Free energy of the three-state Potts ferromagnet on the stacked triangular lattice

The infinite stacked triangular lattice has a site at each integer (x,y,z). Bonds join sites that differ by (1,0,0), (0,1,0), (0,0,1) or (1,−1,0). Each site has one of the colours a, b, c, and δᵢⱼ is 1 for equal colours and 0 otherwise. The Boltzmann weight has a factor (5/4)^δᵢⱼ for each bond. Z sums these weights on a box of N sites with free boundaries. Bound p = lim (ln Z)/N, which is −βf per site.

Bounds are rounded outwards (lower ones down, upper ones up). Gaps and percentages come from the printed numbers, unless stated otherwise.

The best product state found is uniform. By Gibbs–Bogoliubov, p is at least any state's entropy plus its mean log weight, here ln 3 + (4/3) ln(5/4), so p ≥ 1.3961.

Order the sites by z, then y, then x, and write the weight as a product of one factor W per site, which depends on that site and on a few earlier ones, its shield. Summing over the last site turns its W into a number R(shield), and so on backwards, so each site multiplies Z by between min R and max R. Moving a positive factor from some sites in one W to their translates in another leaves p unchanged, and can make R more even. Site 0 is the origin, and its shield is the first k of 1, 2, … = (−1,0,0), (1,−1,0), (0,−1,0), (0,0,−1), (2,−1,0), (0,1,−1), (−1,1,−1), (1,0,−1), (−1,2,−1), (1,1,−1). Shield states are listed up to permuting the colours.

With nothing moved, only the sites that interact with site 0 matter.
W = (5/4)^(δ₀₁ + δ₀₂ + δ₀₃ + δ₀₄), so R(aaaa) = 625/256 + 2 = 1137/256, R(aaab) = R(aaba) = R(abaa) = R(abbb) = 125/64 + 5/4 + 1 = 269/64, R(aabb) = R(abab) = R(abba) = 2×25/16 + 1 = 33/8, and otherwise R = 65/16.
Hence 65/16 ≤ e^p ≤ 1137/256, and 1.401 ≤ p ≤ 1.491.

At k = 4, move factors from 1,3 to 0,2 and 2,3 to 0,1.
W = (5/4)^(δ₀₁ + δ₀₂ + δ₀₃ + δ₀₄) · (31/30)^(δ₀₁ + δ₀₂ − δ₁₃ − δ₂₃), so R(aaaa) = 4.314, R(aaab) = 4.060, R(aaba) = 2.086 + 1.250 + 1 = 4.336, R(aabb) = 4.231, R(aabc) = 4.168, R(abaa) = R(abbb) = 4.171, R(abab) = R(abba) = 4.093, R(abac) = R(abbc) = 1.5625 + 1.2500 + 1.2097 ≈ 4.022, R(abca) = R(abcb) = 4.156, R(abcc) = 4.146.
Hence, rounding outwards, 4.022 ≤ e^p ≤ 4.336, and 1.391 ≤ p ≤ 1.467.

At k = 6, move factors from 1,2 to 0,5; 1,3 to 0,2; 2,3 to 0,1 and 3,4 to 0,6.
W = (5/4)^(δ₀₁ + δ₀₂ + δ₀₃ + δ₀₄) · (58/57)^(δ₀₅ − δ₁₂) · (45/44)^(δ₀₁ + δ₀₂ − δ₁₃ − δ₂₃) · (47/46)^(δ₀₆ − δ₃₄). The 122 sums run from R(aaabcc) = 1.9195 + 1.1745 + 0.9768 ≈ 4.071 to R(aabaaa) = 2.0873 + 1.2284 + 0.9828 ≈ 4.299.
Hence, rounding outwards, 4.070 ≤ e^p ≤ 4.299, and 1.403 ≤ p ≤ 1.459.

Next, arbitrary moved factors are optimized for each side separately, the lower one by a local search. The upper bound is then the Markov entropy decomposition, which replaces the entropy per site by that of a site given its shield. Gaps are relative to Δ = p − 1.3961, the gain over uniformly random states, which is 0.0264 at the midpoint of the best bounds.
k | shield states | p ≥ | p ≤ | gap/Δ | time
4 | 14 | 1.401 | 1.465 | 242% | 0.04 s
5 | 41 | 1.405 | 1.445 | 152% | 0.05 s
6 | 122 | 1.406 | 1.441 | 133% | 0.07 s
7 | 365 | 1.412 | 1.439 | 102% | 0.1 s
8 | 1,094 | 1.4175 | 1.4267 | 35% | 0.3 s
9 | 3,281 | 1.4180 | 1.4267 | 33% | 0.8 s
10 | 9,842 | 1.4183 | 1.4266 | 31% | 6 s

Adding (1,0,−1) at k = 8 divides the gap by 2.9, while adding (1,1,−1) at k = 10 removes 4.6% of it. The Bethe approximation, 1.4188, is not excluded by the bounds. At k = 7, the upper bound is 1.491 with nothing moved, no better with one-site factors, 1.440 with pairs and 1.439 with triples, as with all factors. Leaving one site that doesn't interact with site 0 out of the k = 7 shield raises the unrounded upper bound by these shares of Δ: (2,−1,0) 8.6%, (0,1,−1) 4.1%, (−1,1,−1) 7.7%.

The local distribution that attains the k = 10 upper bound has, uncertified, ⟨δᵢⱼ⟩ = 0.416, against 0.333 in the product state. With the weight (5/4)^(δᵢⱼ) changed to w^(δᵢⱼ), w = 25/22 gives p ≤ 1.2776 and w = 11/8 gives p ≤ 1.5992. As p is convex in ln w, with slope 4⟨δᵢⱼ⟩, chords to p ≥ 1.4183 prove 0.36 ≤ ⟨δᵢⱼ⟩ ≤ 0.48, averaged over bonds.